Counting the levels of a power-law potential

In the continuum in three dimensions, H = −∇² + V(r) (ħ = 1, mass ½), with V(r) = r³. For E = 30, 20 and 13, limit the number N(ℓ) of levels below E with angular momentum ℓ, and the total Σ(2ℓ + 1)N(ℓ).

Limits and their constants are rounded outwards to the digits shown (lower ones down, upper ones up), before being turned into whole counts; bounds on q may have an extra margin. The tables' limits and the percentages come from the printed numbers.

In t = ln r, N(ℓ) counts the levels of −d²/dt² − q below −λ², where λ = ℓ + ½ and q = r²(E − V). At E = 30, q = 30r² − r⁵, which peaks at r ≈ 2.3 and vanishes at 3.11. As q ≤ 94.35 ≤ 10.5², only ℓ ≤ 9 can count (Hardy). Each nodal interval needs its own share of ∫q₊^p dt, where q₊ = max(q, 0) (Bargmann for p = 1, otherwise Glaser–Martin–Grosse–Thirring):
∫q₊ dt ≈ 86.894, times 1/2, gives N ≤ 43.45/λ
∫q₊² dt ≈ 5393.3, times 3/16, gives N ≤ 1012/λ³
∫q₊⁴ dt ≈ 3.2665×10⁷, times 945/8192, gives N ≤ 3769000/λ⁷
∫√q₊ dt ≈ 14.318, times 2/π, gives N ≤ 9.12, as V is monotonic (Calogero–Cohn)
Solvable wells in t, with y ∝ r^b, give both limits. Morse's c + A(2y − y²) has ⌈(√A − √(λ² − c))/|b| − ½⌉ levels. A negative count means none. Interval arithmetic proves:
(a) Aimed at ℓ = 0, y = (r/2.3)^(5/2) allows q ≥ 94(2y − y²), so N ≥ ⌈3.378 − 2λ/5⌉.
(b) Aimed at ℓ = 0, y = (r/2.3)² allows q ≤ 96(2y − y²), so N ≤ ⌈4.399 − λ/2⌉.
The table has the three integral limits that depend on λ, which are to be rounded down, and the lettered ones, which are to be rounded up. Then come the range that all the limits prove, Calogero and Cohn's included, and the true N from a validated node count.
ℓ | p=1 | p=2 | p=4 | (a) | (b) | proved | N
0 | 86.9 | 8100 | 483000000 | 3.17 | 4.15 | 4–5 | 4
1 | 28.97 | 300 | 221000 | 2.77 | 3.65 | 3–4 | 4
2 | 17.4 | 64.8 | 6180 | 2.37 | 3.15 | 3–4 | 3
3 | 12.5 | 23.7 | 586 | 1.97 | 2.65 | 2–3 | 3
4 | 9.66 | 11.2 | 101 | 1.57 | 2.15 | 2–3 | 2
5 | 7.90 | 6.09 | 24.8 | 1.17 | 1.65 | 2 | 2
6 | 6.69 | 3.69 | 7.69 | 0.77 | 1.15 | 1–2 | 1
7 | 5.80 | 2.40 | 2.83 | 0.37 | 0.65 | 1 | 1
8 | 5.12 | 1.65 | 1.18 | −0.03 | 0.15 | 0–1 | 1
9 | 4.58 | 1.19 | 0.54 | −0.43 | −0.35 | 0 | 0
The total, 137, is bracketed by 4 + 9 + 15 + 14 + 18 + 22 + 13 + 15 = 110 and 5 + 12 + 20 + 21 + 27 + 22 + 26 + 15 + 17 = 165. For ℓ ≤ 9, Bargmann alone allows 811, and all the integrals 377. Numerically, as λ rises from ½, N drops at λ ≈ 2.15, 4.25, 6.40 and 8.60. These have Σλ ≈ 21.40 and Σλ³ ≈ 984.9, which are 49% and 97% of their Lieb–Thirring limits, 43.45 and 1012.

At E = 20, q = 20r² − r⁵, which peaks at r ≈ 2.0 and vanishes at 2.71. As q ≤ 48.01 ≤ 7.5², only ℓ ≤ 6 can count. The integrals are about 44.208, 1396.0, 2188500 and 10.213, so N ≤ 22.11/λ, 261.8/λ³, 252500/λ⁷ and 6.51.
(a) Aimed at ℓ = 0, y = (r/2)^(5/2) allows q ≥ −0.01 + 48(2y − y²), so N ≥ ⌈2.271 − 2√(λ² + 0.01)/5⌉.
(b) Aimed at ℓ = 0, y = (r/2)² allows q ≤ 0.01 + 48(2y − y²), so N ≤ ⌈2.965 − √(λ² − 0.01)/2⌉.
ℓ | p=1 | p=2 | p=4 | (a) | (b) | proved | N
0 | 44.3 | 2100 | 32400000 | 2.06 | 2.73 | 3 | 3
1 | 14.8 | 77.6 | 14800 | 1.66 | 2.22 | 2–3 | 3
2 | 8.85 | 16.8 | 414 | 1.27 | 1.72 | 2 | 2
3 | 6.32 | 6.11 | 39.3 | 0.87 | 1.22 | 1–2 | 2
4 | 4.92 | 2.88 | 6.76 | 0.47 | 0.72 | 1 | 1
5 | 4.02 | 1.58 | 1.66 | 0.07 | 0.22 | 1 | 1
6 | 3.41 | 0.96 | 0.52 | −0.33 | −0.28 | 0 | 0
The total, 56, is bracketed by 3 + 6 + 10 + 7 + 9 + 11 = 46 and 3 + 9 + 10 + 14 + 9 + 11 = 56.

At E = 13, q = 13r² − r⁵, which peaks at r ≈ 1.7 and vanishes at 2.35. As q ≤ 23.42 ≤ 5.5², only ℓ ≤ 4 can count. The integrals are about 21.562, 332.09, 123850 and 7.1325, so N ≤ 10.79/λ, 62.27/λ³, 14290/λ⁷ and 4.55.
(a) Aimed at ℓ = 0, y = (r/1.7)^(5/2) allows q ≥ 23(2y − y²), so N ≥ ⌈1.418 − 2λ/5⌉.
(b) Aimed at ℓ = 0, y = (r/1.7)² allows q ≤ 24(2y − y²), so N ≤ ⌈1.950 − λ/2⌉.
ℓ | p=1 | p=2 | p=4 | (a) | (b) | proved | N
0 | 21.6 | 499 | 1830000 | 1.21 | 1.70 | 2 | 2
1 | 7.20 | 18.5 | 837 | 0.81 | 1.20 | 1–2 | 2
2 | 4.32 | 3.99 | 23.5 | 0.41 | 0.70 | 1 | 1
3 | 3.09 | 1.46 | 2.23 | 0.01 | 0.20 | 1 | 1
4 | 2.40 | 0.69 | 0.39 | −0.39 | −0.30 | 0 | 0
The total, 20, is bracketed by 2 + 3 + 5 + 7 = 17 and 2 + 6 + 5 + 7 = 20.